Blume–Emery–Griffiths model on the lattice of A15 chains, with J₁, J₂, J₃, K₁ and D

The infinite lattice of A15 chains has sites (0,2,−1), (2,−1,0), (2,1,0), (0,2,1), (−1,0,2), (1,0,2), repeated with periods (4,0,0), (0,4,0) and (0,0,4), with metric R² = x² + y² + z². Each site has a spin S = 0 or ±1, and H = Σ J SᵢSⱼ + Σ K Sᵢ²Sⱼ² + Σ D Sᵢ², counting each pair once, with couplings labelled by symmetry class.

class | R² | example | pairs per site
1 | 4 | (2,−1,0) to (2,1,0) | 1
2 | 6 | (2,1,0) to (0,2,1) | 4
3 | 14 | (−2,1,0) to (1,0,2) | 8

Bound the ground-state energy per site, E₀, for (J₁, J₂, J₃, K₁, D) = (5, −1, 1, −5, 7), (4, 1, −2, 2, 1) and (−3, 2, −1, 3, −1).

With spatial averages Q = ⟨S²⟩, C = ⟨SᵢSⱼ⟩ and X = ⟨Sᵢ²Sⱼ²⟩, the energy per site is E = J₁C₁ + 4J₂C₂ + 8J₃C₃ + K₁X₁ + DQ. An inequality that holds in every state of a small cluster can be averaged over all the cluster's symmetry images. That makes it a linear constraint on these moments in any configuration, periodic or not. Below, a, b, c, … are the values on a cluster's sites, in order, and brackets give the classes of their pairs. Each step adds a constraint that the last optimum violates, and minimizes E again. The steps were picked from a wider search, with the final certificate known.

For (5, −1, 1, −5, 7), E = 7Q + 5C₁ − 4C₂ + 8C₃ − 5X₁. Term by term, E ≥ −22 at the moments (Q, C₁, C₂, C₃, X₁) = (0, −1, 1, −1, 1).
On the pair a (2,1,0), b (0,2,1) [in class 2], the integer N = a−b has ⟨N⟩ = 0 and ⟨N²⟩ = 2Q − 2C₂, so N(N−1) ≥ 0 gives L₁ = Q − C₂ ≥ 0. It was −1 at the last optimum; now linear programming gives E ≥ −18 at (0, −1, 0, −1, 1).
On (2,−1,0), (2,1,0) [in class 1], a² + b² − 2a²b² ≥ 0 in all 3² states, so L₂ = Q − X₁ ≥ 0. It was −1; now E ≥ −15 at (1, −1, 1, −1, 1).
On the triangle a (2,−1,0), b (2,1,0), c (1,0,2) [ab in class 1; ac, bc in 2], (a+b−2c)(a+b−2c−1) ≥ 0 gives L₃ = 3Q + C₁ − 4C₂ ≥ 0. It was −2; now E ≥ −13 at (1, −1, 1/2, −1, 1).
On (2,−1,0), (2,1,0), (−1,0,2) [ab in 1; ac, bc in 3], a² + b² + ab + ac + bc − a²b² ≥ 0 in all 3³ states, so L₄ = 2Q + C₁ + 2C₃ − X₁ ≥ 0. It was −2; now E ≥ −5 at (1, −1, 1/2, 0, 1).
On the sites of L₃, a² + b² + ab − ac − bc − a²b² ≥ 0 in all 3³ states, so L₅ = 2Q + C₁ − 2C₂ − X₁ ≥ 0. It was −1, but (1, 1, 1, −1, 1) still reaches −5.
On (−2,1,0), (0,2,1), (1,0,2) [ab, bc in 2; ac in 3], −ab + ac − bc ≥ −1 in all 3³ states, so L₆ = 1 − 2C₂ + C₃ ≥ 0. It was −2; now E ≥ −11/3 at (1, −1, 1/3, −1/3, 1/3).
The certificate is E + 11/3 = (11/3)L₄ + (4/3)L₅ + (2/3)L₆ + 3(1 − Q), in which no term is negative. From above, a search of periodic cells suggests S = −1 at (3,0,−2), (0,2,−1), (2,1,0), (2,3,0), (0,2,1), (3,0,2); otherwise S = +1, with periods (4,0,0), (0,4,4), (0,4,−4) (12-site cell). Per cell SᵢSⱼ sums to −4 over 12, 16 over 48 and −32 over 96 pairs, and the moments are (1, −1/3, 1/3, −1/3, 1), so E₀ = −11/3.
Relative to the ordering energy (a uniformly random configuration’s energy minus this one’s), 22/9 + 11/3 = 55/9, the gap went 300%, 235%, 185%, 153%, 22%, 22%, 0, and dropping one constraint reopens it to 120% (L₄), 22% (L₅) or 22% (L₆). The simpler choice of S = −1 where x + y − z ≡ 3 mod 4; otherwise S = +1 (6-site cell) has moments (1, −1, 0, 0, 1), so the certificate's nonzero term is L₆ = 1, and it lies (2/3)·1 = 2/3 above the lower bound.

For (4, 1, −2, 2, 1), E = Q + 4C₁ + 4C₂ − 16C₃ + 2X₁. With L₁ to L₆, E ≥ −24 at (0, −1, −1, 1, 0).
On (−2,1,0), (1,0,2) [in class 3], (b−a)(b−a−1) ≥ 0 gives L₇ = Q − C₃ ≥ 0. It was −1; now E ≥ −23 at (1, −1, −1, 1, 0).
On the sites of L₂, −a² − b² + a²b² ≥ −1 in all 3² states, so L₈ = 1 − 2Q + X₁ ≥ 0. It was −1; now E ≥ −21 at (1, −1, −1, 1, 1).
On the sites of L₄, (a+b−2c)(a+b−2c−1) ≥ 0 gives L₉ = 3Q + C₁ − 4C₃ ≥ 0. It was −2; now E ≥ −13 at (1, −1, −1, 1/2, 1).
On a (−1,0,−2), b (1,0,−2), c (−2,−1,0), d (2,−1,0), e (−2,1,0), f (2,1,0), g (0,−2,1), k (0,2,1), add these lines, whose means follow the arrows:
  c² + d² + e² + f² → 4Q
  2ab + ce + df → 4C₁
  cg + dg + ek + fk → 4C₂
  −2(ad + af + ag + ak + bc + be + bg + bk) → −16C₃
  2a²b² − (c²e² + d²f²) → 0, in class 1
Over 3⁸ states the least sum is −4, so L₁₀ = 1 + Q + C₁ + C₂ − 4C₃ ≥ 0. It was −2; now E ≥ −11/2 at (1/2, −1, −1/2, 0, 0).
On the sites of L₂, ab + a²b² ≥ 0 in all 3² states, so L₁₁ = C₁ + X₁ ≥ 0. It was −1, but (1/2, 0, −1, 1/8, 0) still reaches −11/2.
On a (−1,0,−2), b (1,0,−2), c (0,2,−1), d (−2,−1,0), e (2,−1,0), f (−2,1,0), g (2,1,0), k (0,2,1), l (−1,0,2), m (1,0,2), add:
  4(d² + e²) + 2(c² + k²) + a² + b² + f² + g² + l² + m² → 18Q
  6ck + 5(df + eg) + 4(ab + lm) → 24C₁
  6(ac + bc + kl + km) + 2(cf + cg + fk + gk) → 32C₂
  −4(ag + ak + bf + bk + cl + cm + fm + gl) − 7(ae + bd + cd + ce + dk + dm + ek + el) → −88C₃
  2(a²b² + c²k² + l²m²) → 6X₁
Over 3¹⁰ states the least sum is −24, so L₁₂ = 12 + 9Q + 12C₁ + 16C₂ − 44C₃ + 3X₁ ≥ 0. It was −5, but (1/2, 0, 0, 3/8, 0) still reaches −11/2.
On a (1,0,−2), b (3,0,−2), c (0,2,−1), d (4,2,−1), e (2,−1,0), f (2,1,0), g (2,3,0), k (0,2,1), l (4,2,1), m (1,0,2), o (3,0,2), add:
  9(e² + g²) + 4(a² + b² + c² + d² + k² + l² + m² + o²) → 50Q
  9(ef + fg) + 7(ab + ck + dl + mo) → 46C₁
  8(ae + be + cg + dg + em + eo + gk + gl) − 7(ac + bd + km + lo) → 36C₂
  −6(ad + ak + bc + bl + cm + do + ko + lm) − 8(ag + bg + ce + de + ek + el + gm + go) → −112C₃
Over 3¹¹ states the least sum is −16, so L₁₃ = 8 + 25Q + 23C₁ + 18C₂ − 56C₃ ≥ 0. It was −1/2, but (1/2, 1/18, 0, 7/18, 0) still reaches −11/2.
On a cluster of 9 sites, optimized weights (not listed), checked on all 3⁹ states, give L₁₄ = 78 + 80Q + 83C₁ + 84C₂ − 344C₃ + 19X₁ ≥ 0. It was −67/6; now E ≥ −2559/493 at (399/493, −115/493, −99/493, 339/986, 305/493).
The certificate is E + 2559/493 = (2161/1479)L₈ + (42/29)L₁₀ + (2/493)L₁₂ + (13/1479)L₁₃ + (41/1479)L₁₄. Take S = −1 everywhere. Per cell SᵢSⱼ sums to 6 over 6, 24 over 24 and 48 over 48 pairs, and the moments are (1, 1, 1, 1, 1), so −2559/493 ≤ E₀ ≤ −5. The gap, (2/493)·8 + (13/1479)·18 = 94/493, comes from L₁₂ = 8 and L₁₃ = 18. The search did not close it.
Relative to the ordering energy, 14/9 + 5 = 59/9, the gap went 290%, 275%, 244%, 122%, 7.6%, 7.6%, 7.6%, 7.6%, 2.9%, and dropping one constraint widens it to 21% (L₈), 4.6% (L₁₀), 3.1% (L₁₂), 3.3% (L₁₃) or 7.6% (L₁₄).

For (−3, 2, −1, 3, −1), E = −Q − 3C₁ + 8C₂ − 8C₃ + 3X₁. With L₁ to L₁₄, E ≥ −303/22 at (1/2, 1, −1, 25/88, 0).
On the sites of L₂, −ab + a²b² ≥ 0 in all 3² states, so L₁₅ = −C₁ + X₁ ≥ 0. It was −1; now E ≥ −139/11 at (1, 1, −1, 5/11, 1).
On (2,−1,0), (2,1,0), (0,2,1) [ab in 1; bc in 2; ac in 3], (b+c−2a)(b+c−2a−1) ≥ 0 gives L₁₆ = 3Q − 2C₁ + C₂ − 2C₃ ≥ 0. It was −10/11; now E ≥ −151/14 at (1, 9/14, −1, 5/14, 1).
On a (0,2,−1), b (2,−1,0), c (2,1,0), d (0,2,1), e (−1,0,2), f (1,0,2), add:
  −(ad + bc + ef) → −3C₁
  2(ac + bf + cd + cf + de + df) → 12C₂
  −2(ab + ae + af + bd + be + ce) → −12C₃
  a²d² + b²c² + e²f² → 3X₁
Over 3⁶ states the least sum is −6, so L₁₇ = 2 − C₁ + 4C₂ − 4C₃ + X₁ ≥ 0. It was −43/14; now E ≥ −5 at (1, 1, −1, −1/2, 1).
On a (2,−1,0), b (2,1,0), c (0,−2,1), d (0,2,1), e (1,0,2), f (3,0,2), add:
  4e² + 3(a² + b² + c² + d²) → 16Q
  −6(ab + ef) → −12C₁
  6(ac + bd + ce + de) + 2(ae + be) − (af + bf) → 26C₂
  −3(cf + df) − 4(ad + bc) → −14C₃
  2e²f² → 2X₁
Over 3⁶ states the least sum is −2, so L₁₈ = 1 + 8Q − 6C₁ + 13C₂ − 7C₃ + X₁ ≥ 0. It was −11/2, but (1, 1, −1/12, 5/12, 1) still reaches −5.
On a cluster of 11 sites, optimized weights (not listed), checked on all 3¹¹ states, give L₁₉ = 2 + 14Q − 12C₁ + 17C₂ − 19C₃ + X₁ ≥ 0. It was −13/3; now E ≥ −9/2 at (1, 1/2, −7/16, 3/16, 1).
The certificate is E + 9/2 = (19/13)L₈ + (18/13)L₁₇ + (1/26)L₁₈ + (3/26)L₁₉. Take S = −1 at (−1,0,−2), (2,−1,0), (0,2,1), (5,0,2), (0,−2,3), (2,1,4); S = +1 at (3,0,−2), (0,−2,−1), (−2,1,0), (2,3,0), (1,0,2), (0,2,5); otherwise S = 0, with periods (4,4,4), (4,−4,4), (−4,4,4) (24-site cell). Per cell SᵢSⱼ sums to 0 over 24, −24 over 96 and 48 over 192 pairs, and the moments are (1/2, 0, −1/4, 1/4, 0), so E₀ = −9/2.
Relative to the ordering energy, 2/3 + 9/2 = 31/6, the gap went 179%, 157%, 122%, 9.7%, 9.7%, 0, and dropping one constraint reopens it to 9.7% (L₈), 19% (L₁₇), 3.6% (L₁₈) or 9.7% (L₁₉). The simpler choice of S = +1 where 2x + y + z ≡ 1, 3 mod 8; otherwise S = −1 (12-site cell) has moments (1, 1/3, −1/3, 1/3, 1), so the certificate's nonzero terms are L₁₈ = 4/3 and L₁₉ = 1, and it lies (1/26)·(4/3) + (3/26)·1 = 1/6 above the lower bound.

The searches whose results were kept took 2 s.